Weighted clusters for the spin-1/2 XY model in a field on the anisotropic J₁–J₂ square lattice, J = (1, 0.3, 0.8), Δ = 0, h = 0.8

Spins 1/2 sit on the infinite anisotropic J₁–J₂ square lattice (chains coupled by rungs and diagonals). Its 2D cell has one site (A), and A(1,0) is A shifted by (1,0) cells. Each cell's four bonds form three symmetry classes:
class 1, J₁ = 1: A–A(1,0) (making chains)
class 2, J₂ = 0.3: A–A(0,1) (making chains)
class 3, J₃ = 0.8: A–A(1,1), A–A(1,−1) (second neighbours, making separate nets)
H = Σ J (SˣᵢSˣⱼ + SʸᵢSʸⱼ + Δ SᶻᵢSᶻⱼ) − h Σ Sᶻᵢ counts each bond once, with Δ = 0, h = 0.8 and ħ = 1. Bound the ground-state energy per site, e.

Bounds are rounded outwards (lower ones down, upper ones up). Gaps and percentages come from the printed numbers.

Let t₁, t₂, t₃ be the means of ⟨SˣSˣ + SʸSʸ⟩ over each class, z₁, z₂, z₃ those of ⟨SᶻSᶻ⟩ over each class and m that of ⟨Sᶻ⟩ over the sites. Then e = t₁ + 0.3 t₂ + 1.6 t₃ − 0.8 m. Let each bond take the field (4/29)|J| from each end. One bond splits by its total Sᶻ, with levels −0.5, 0.5, −4/29, 4/29 in class 1; −0.15, 0.15, −6/145, 6/145 in class 2; −0.4, 0.4, −16/145, 16/145 in class 3. Term by term, e ≥ −0.5 − 0.15 − 2 × 0.4 = −1.4500.

Any state bounds e from above. These repeat a unit along the given cell vectors, perhaps with commuting or disjoint gates on top, so that interval arithmetic can evaluate them on the infinite lattice.
optimized unit | repeated by | e ≤
two unentangled spins | (2,0) (0,1) | −0.6445
two spins with 8 commuting gates exp(−iθSᶻSᶻ), one a bond, in local axes | (2,0) (0,1) | −0.6716
one 16-site cluster | (4,0) (0,4) | −0.6642
one 16-site cluster joined by three 4-site gates | (4,0) (0,4) | −0.6704

For Anderson's cluster bound, spread one cell's total couplings, 1 for t₁, 0.3 for t₂, 1.6 for t₃, 0 for z₁, 0 for z₂, 0 for z₃ and −0.8 for m, over the matching terms in a cluster, to make an operator W. Averaged over its symmetry copies, ⟨W⟩ = e in the ground state, so e ≥ λ for its lowest eigenvalue λ. The weights can be tuned, and other terms added with weights that cancel over equivalent places, since neither changes that average. These are six of 50 clusters tried with tuned weights, each the best trade-off of bound and simplicity in its size range, except V, picked as a weaker contrast:
I, a triangle with two of its twelve neighbours: A, A(−1,0), A(0,1), A(−1,1), A(0,−1)
II, A with six of its eight neighbours: A, A(1,0), A(−1,0), A(1,1), A(1,−1), A(−1,1), A(−1,−1)
III, A with its eight neighbours: A, A(0,1), A(0,−1), A(1,0), A(−1,0), A(1,1), A(1,−1), A(−1,1), A(−1,−1)
IV, a class-1 bond with its ten neighbours: A, A(1,0), A(−1,0), A(2,0), A(0,1), A(0,−1), A(1,1), A(1,−1), A(−1,1), A(−1,−1), A(2,1), A(2,−1)
V, a class-3 square with eight of its 17 neighbours: A, A(1,1), A(2,0), A(1,−1), A(−1,0), A(3,0), A(1,2), A(1,−2), A(0,1), A(0,−1), A(2,1), A(2,−1)
VI, a class-1 bond with its ten neighbours and two further sites: A, A(1,0), A(−1,0), A(2,0), A(−2,0), A(3,0), A(0,1), A(0,−1), A(1,1), A(1,−1), A(−1,1), A(−1,−1), A(2,1), A(2,−1)

The table has certified lower bounds on e, with the number of free weights in brackets. The gap is from a row's best bound to the best trial state's energy, relative to that energy's magnitude, 0.6716.
cluster | sites | bonds by class | equal weights | tuned weights | added pair terms | added three-site terms | gap | seconds
I | 5 | 2+3+3 | −0.8472 | −0.7857 (14) | none free | −0.7815 (36) | 16% | 0.2
II | 7 | 2+4+4 | −0.7940 | −0.7280 (2) | −0.7274 (4) | −0.7274 (8) | 8.3% | 1
III | 9 | 6+6+8 | −0.7559 | −0.7214 (9) | −0.7208 (13) | −0.7208 (53) | 7.3% | 3
IV | 12 | 9+8+12 | −0.7347 | −0.7059 (15) | −0.7049 (25) | −0.7048 (145) | 4.9% | 49
V | 12 | 6+6+12 | −0.7440 | −0.7309 (12) | −0.7258 (22) | −0.7241 (107) | 7.8% | 13
VI | 14 | 11+8+16 | −0.7203 | −0.7027 (20) | −0.7005 (38) | not run | 4.3% | 33
On VI, tuned weights close 36% of the gap from −0.7203 and added pair terms 4.5%. The 9 sites of III beat the 12 of V by 0.0033.

Number the sites of III from 1 to 9. Each row's terms share its weight evenly.
for | terms | equal weight | mean in a ground state of that W | tuned weight
t₁ | 1–4, 1–5 | 1/3 | −0.247 | 1.11
t₁ | 2–6, 2–8, 3–7, 3–9 | 2/3 | −0.260 | −0.11
t₂ | 1–2, 1–3 | 0.1 | 0.231 | −0.08
t₂ | 4–6, 4–7, 5–8, 5–9 | 0.2 | 0.203 | 0.38
t₃ | 1–6, 1–7, 1–8, 1–9 | 0.8 | −0.257 | 1.01
t₃ | 2–4, 2–5, 3–4, 3–5 | 0.8 | −0.281 | 0.59
z₁ | 1–4, 1–5 | 0 | −0.029 | −0.25
z₁ | 2–6, 2–8, 3–7, 3–9 | 0 | −0.039 | 0.25
z₂ | 1–2, 1–3 | 0 | 0.006 | 0.03
z₂ | 4–6, 4–7, 5–8, 5–9 | 0 | 0.035 | −0.03
z₃ | 1–6, 1–7, 1–8, 1–9 | 0 | −0.040 | 0.53
z₃ | 2–4, 2–5, 3–4, 3–5 | 0 | −0.052 | −0.53
m | 1 | −4/45 | 0.030 | −0.52
m | 2, 3 | −8/45 | 0.057 | −0.03
m | 4, 5 | −8/45 | 0.167 | −0.07
m | 6, 7, 8, 9 | −16/45 | 0.256 | −0.18
Equal weights let m be 0.030 on site 1 but 0.256 on the equivalent site 6. Tuning gives these two terms the weights −0.52 and −0.045, and both means become 0.166 in a mixture of the tuned W's lowest states. For total Sᶻ = −1/2, 1/2, 3/2, 5/2, 7/2, W's lowest levels are −0.7028, −0.7209, −0.7214, −0.6956, −0.6310, and no other sector goes below the least of them. With these rounded weights, interval Cholesky factorization proves W ≥ −0.7214, so e ≥ −0.7214.

That optimum still tells apart operators that the lattice makes equivalent. Added terms equalize the set below, the best of up to four tried, using one of the four further free weights.
added terms | mean beforehand | weight
Sᶻ₄Sᶻ₅ | −0.012 | −0.042
Sᶻ₆Sᶻ₈, Sᶻ₇Sᶻ₉ | 0.003 | 0.042
The 16 earlier weights are now 1.131, −0.131, −0.137, 0.437, 1.06, 0.54, −0.286, 0.286, −0.029, 0.029, 0.508, −0.508, −0.527, −0.026, −0.042, −0.205. With this rounding, W ≥ −0.7210, so e ≥ −0.7210, a gain of 0.0004. The table's −0.7208 comes from a separate certificate, with all 13 free weights tuned to seven decimals.

The best lower bound is the table's entry for VI with added pair terms, whose certificate isn't printed. So −0.7005 ≤ e ≤ −0.6716, which is 0.0271 to 0.0560 below the unentangled state's −0.6445. Diagonalizing 16 sites with periods (4,0) (0,4) gives an uncertified −0.6942.
uncertified mean | optimum of cluster VI | best trial state | difference × coefficient in e
t₁ | −0.2515 | −0.2403 | 0.0112
t₂ | 0.2273 | 0.2202 | −0.0021
t₃ | −0.2517 | −0.2333 | 0.0294
z₁ | −0.0118 | 0.0004 | 0.0000
z₂ | 0.0179 | 0.0259 | 0.0000
z₃ | −0.0087 | 0.0058 | 0.0000
m | 0.1429 | 0.1552 | −0.0098
The last column adds up to 0.0287, which differs from cluster VI's gap of 0.0289 owing to rounding.

Retuning cluster IV, without added terms, at other values of h gives these bounds, beside some of its uncertified means:
h | e ≥ | m
0.2 | −0.6492 | 0.03
0.4 | −0.6620 | 0.08
0.6 | −0.6791 | 0.10
1 | −0.7392 | 0.17
1.2 | −0.7800 | 0.24
1.6 | −0.8858 | 0.33
Used as a trial state at another h, the original ground state has energy e + (−m)(h − 0.8), which can't be below that row's bound. Since e ≤ −0.6716, h = 1.6 gives m ≤ (−0.8858 + 0.6716)/(−0.8) ≤ 0.268 and h = 0.2 gives m ≥ (−0.6492 + 0.6716)/0.6 ≥ 0.037.